Two bosons on a ring with two barriers

Two bosons (ħ = m = 1) move in the continuum on a ring of circumference 4, with −2 ≤ x ≤ 2, in the potential v(x) = 2χ[−1.25, −0.75] + 0.2χ[0.5, 1.5], where χ is 1 on its interval and 0 elsewhere. They have the Gaussian repulsion w(r) = 2 exp(−r²) along the chord r = (4/π)|sin(πΔx/4)|. E is the lowest level without flux. What does a flux Φ of half a quantum do?

Bounds, including those on w and one-particle levels, are rounded outwards (lower ones down, upper ones up). Tabulated gaps come from the printed numbers.

The lowest one-particle levels are:
Φ | orbital | free wavenumber | energy to first order in v | certified at least
0 | 1 | 0 | 0 + 0.300 | 0.227
0 | 2, 3 | ±(1/2)π | 1.234 + 0.300 ± 0.257 | 1.275, 1.764
½ | 1, 2 | ±(1/4)π | 0.308 + 0.300 ± 0.199 | 0.407, 0.699
Dropping w gives E ≥ 2 × 0.227 = 0.454, and w ≥ w(4/π) ≥ 0.395 raises that to 0.849.

A preliminary trial state gives E ≤ 1.41. Bazley's inequality w ≥ P[P(w + c)⁻¹P]⁻¹P − c holds for any projection P and shift c > 0. If P keeps the orbital products with energy under the cutoff 1.41 + c, all others stay at or above 1.41, and a finite matrix gives the bound. For the orbitals (1,1) alone, ⟨w⟩ ≈ 1.076 would become 1/0.7238 − 0.5 ≈ 0.882 at c = 0.5. The cutoff 1.91 keeps (1,1) and (1,2), where 1/(w + 0.5) ≈ [[0.724, 0], [0, 0.549]]. From unrounded entries and orbital energies, H becomes [[1.337, 0], [0, 2.823]], which gives 1.337. The final trial state's main configurations in the first eight orbitals have these uncertified weights.
orbitals | energy | in that matrix's lowest state | in the final trial state
(1,1) | 2 × 0.227 = 0.454 | 1.0000 | 0.9489
(2,2) | 2 × 1.275 = 2.550 | left out | 0.0334
(3,3) | 2 × 1.764 = 3.528 | left out | 0.0100
(1,3) | 0.227 + 1.764 = 1.991 | left out | 0.0076
all others | – | under 0.0005 | 0.0001

Rayleigh–Ritz gives upper bounds, and gaps are relative to w's effect, 0.952.
c | cutoff | states | lower | upper | gap | time
0.5 | 1.91 | 2 | 1.33 | 1.54 | 22% | 80 ms
3 | 4.41 | 6 | 1.40588 | 1.40670 | 0.086% | 80 ms
10 | 11.41 | 15 | 1.406193 | 1.406255 | 0.0065% | 90 ms
30 | 31.41 | 42 | 1.406196 | 1.406238 | 0.0044% | 80 ms
So 1.406196 ≤ E ≤ 1.406238. Even without w, the enclosures of the orbital energies would leave a gap of 3.4×10⁻⁵. The trial state has ⟨w⟩ ≈ 0.838 and largest natural occupations 1.912, 0.067, 0.021, under 0.001.

The same method encloses the other state.
state | bound without w | main orbitals and weight | lower | upper | minus E
lowest level at Φ = ½ | 0.814 | (1,1), 80% | 1.829466 | 1.829485 | [0.423228, 0.423289]
The flux raises the ground state by between 0.423228 and 0.423289.

Other repulsions give:
w | ground state at Φ = 0 | at Φ = ½ | shift
0.2 exp(−r²) | [0.56211, 0.56215] | [0.93471, 0.93473] | [0.37256, 0.37262]
0.5 exp(−r²) | [0.71656, 0.71660] | [1.10674, 1.10676] | [0.39014, 0.39020]
exp(−r²) | [0.96109, 0.96113] | [1.37191, 1.37193] | [0.41078, 0.41084]
3 exp(−r²) | [1.80302, 1.80307] | [2.21849, 2.21852] | [0.41542, 0.41550]